A two-dimensional donor in a disc with a magnetic field and a flux line: local-energy bounds

In effective atomic units, H = ½(−i∇ + A)² − 1/r acts in the 2D continuum region r < 2, with ψ = 0 at r = 2. The vector potential A_φ = r + (1/3)/r describes a uniform field B = 2 and a line of 1/3 flux quanta at the centre. States go as e^(imφ). The wave function is regular at r = 0. Bound E, the lowest level with m = 0, from both sides. Levels are counted within that sector.

Bounds, including intermediate ones, are rounded outwards (lower ones down, upper ones up). Gaps and shortfalls come from the printed numbers.

Here ½(m/r + A_φ)² = (1/18)/r² + 1/3 + ½r², so the kinetic energy has angular momentum 1/3. The terms 1/3 + ½r² are at least 1/3. Removing the wall at r = 2 lowers every level, to the Coulomb level n = 1/3 + 1/2 = 5/6, so E ≥ −1²/(2·(5/6)²) + 1/3 ≥ −0.3867. A share 0.83 of the kinetic energy holds −1/r above its level n = 5/6, −0.72/0.83. The other 0.17 sees the empty cavity, whose lowest level exceeds 1.053, so E ≥ 0.17·1.053 − 0.72/0.83 + 1/3 ≥ −0.3552. The tangent 1/r ≤ (1/18)/r² + 9/2 turns the empty cavity's Bessel order 1/3 into 0. That function's first positive zero exceeds 2.404, so E ≥ 2.404²/8 − 9/2 + 1/3 ≥ −3.445.

Put r = 2x and write the radial function as r^(1/3) f(x). On 0 < x < 1,
  Hf = [−3x f″ − 5f′ − (12 − 8x − 48x³)f]/(24x).
The boundary condition is f(1) = 0. If f > 0 inside, E lies between the extremes of the local energy e = Hf/f (Barta). For e to stay finite, f needs f′(0) = −(12/5)f(0) (the cusp) and f″(1) = −(5/3)f′(1).

Degree 3 allows:
  f = (1 − x)(85 − 119x + 52x²) = 85 − 204x + 171x² − 52x³,
  f′ = −204 + 342x − 156x²,
  f″ = 342 − 312x,
  24x·Hf = 392x − 1968x² + 6072x³ − 10208x⁴ + 8208x⁵ − 2496x⁶,
  e = (49 − 197x + 562x² − 714x³ + 312x⁴)/(255 − 357x + 156x²).
Expand both polynomials in x^j(1 − x)^(4 − j):
j | numerator | denominator | ratio
0 | 49 | 255 | 0.192
1 | −1 | 663 | −0.002
2 | 265 | 615 | 0.431
3 | 15 | 261 | 0.057
4 | 12 | 54 | 0.222
The denominators are positive, so f has no other zero and e is a weighted mean of the ratios. Rows 1 and 2 prove −0.002 ≤ E ≤ 0.431. Subdivision sharpens that to 0.141 ≤ E ≤ 0.223, with e least near x = 0.22.

Degree 8 does better:
  f = (1 − x)(260 − 364x + 170x² − 99x³ + 218x⁴ − 196x⁵ + 71x⁶ − 6x⁷) = 260 − 624x + 534x² − 269x³ + 317x⁴ − 414x⁵ + 267x⁶ − 77x⁷ + 6x⁸,
  f′ = −624 + 1068x − 807x² + 1268x³ − 2070x⁴ + 1602x⁵ − 539x⁶ + 48x⁷,
  f″ = 1068 − 1614x + 3804x² − 8280x³ + 8010x⁴ − 3234x⁵ + 336x⁶,
  24x·Hf = 1024x − 2523x² + 2228x³ − 718x⁴ + 1096x⁵ − 7031x⁶ + 17028x⁷ − 20560x⁸ + 12864x⁹ − 3696x¹⁰ + 288x¹¹,
  e = (1024 − 1499x + 729x² + 11x³ + 1107x⁴ − 5924x⁵ + 11104x⁶ − 9456x⁷ + 3408x⁸ − 288x⁹)/(6240 − 8736x + 4080x² − 2376x³ + 5232x⁴ − 4704x⁵ + 1704x⁶ − 144x⁷).
Expand both polynomials in x^j(1 − x)^(9 − j):
j | numerator | denominator | ratio
0 | 1024 | 6240 | 0.16410
1 | 7717 | 47424 | 0.16272
2 | 25601 | 158832 | 0.16118
3 | 49158 | 305736 | 0.16079
4 | 61562 | 373680 | 0.16475
5 | 49385 | 303336 | 0.16281
6 | 26285 | 165432 | 0.15889
7 | 9748 | 59136 | 0.16484
8 | 2040 | 12744 | 0.16008
9 | 216 | 1296 | 0.16667
Rows 6 and 9, rounded outwards, prove 0.15888 ≤ E ≤ 0.16667. Subdivision sharpens that to 0.16210 ≤ E ≤ 0.16667, with e least near x = 0.31.

The next level in the sector is Δ ≈ 3.64 higher. Polynomials fitted to flatten e about a numerical solution's energy, checked exactly, give:
degree | lower | upper | gap/Δ | seconds
5 | 0.145 | 0.199 | 0.015 | 0.009
7 | 0.1614 | 0.1633 | 5.2e-4 | 0.01
9 | 0.16223 | 0.16244 | 5.8e-5 | 0.01
11 | 0.1623333 | 0.1623355 | 6.0e-7 | 0.02

At E ≈ 0.1623 the eigenfunction's series begins 1 − 2.4x + 2.06x² − 1.05x³ + 1.23x⁴ − 1.58x⁵, and f/260 begins 1 − 2.4x + 2.05x² − 1.03x³ + 1.22x⁴ − 1.59x⁵. The printed f of degree 8 has ⟨r⟩ ≈ 0.7061, against 0.7061 for the eigenfunction (both uncertified). Its bounds are 0.0013 Δ apart, while its mean energy is only 2.1e-9 Δ above E (from unrounded values). The comparison bounds fall short of the best upper bound by 0.15 Δ (free atom), 0.14 Δ (shared kinetic energy) and 0.99 Δ (inverse-square tangent).

The sector's lowest level of H + g/r is concave in g, with slope ⟨1/r⟩. Local-energy bounds put it above 0.3619 at g = 0.1, above −0.0452 at g = −0.1 and below 0.1624 at g = 0. The two chords give 1.995 ≤ ⟨1/r⟩ ≤ 2.076.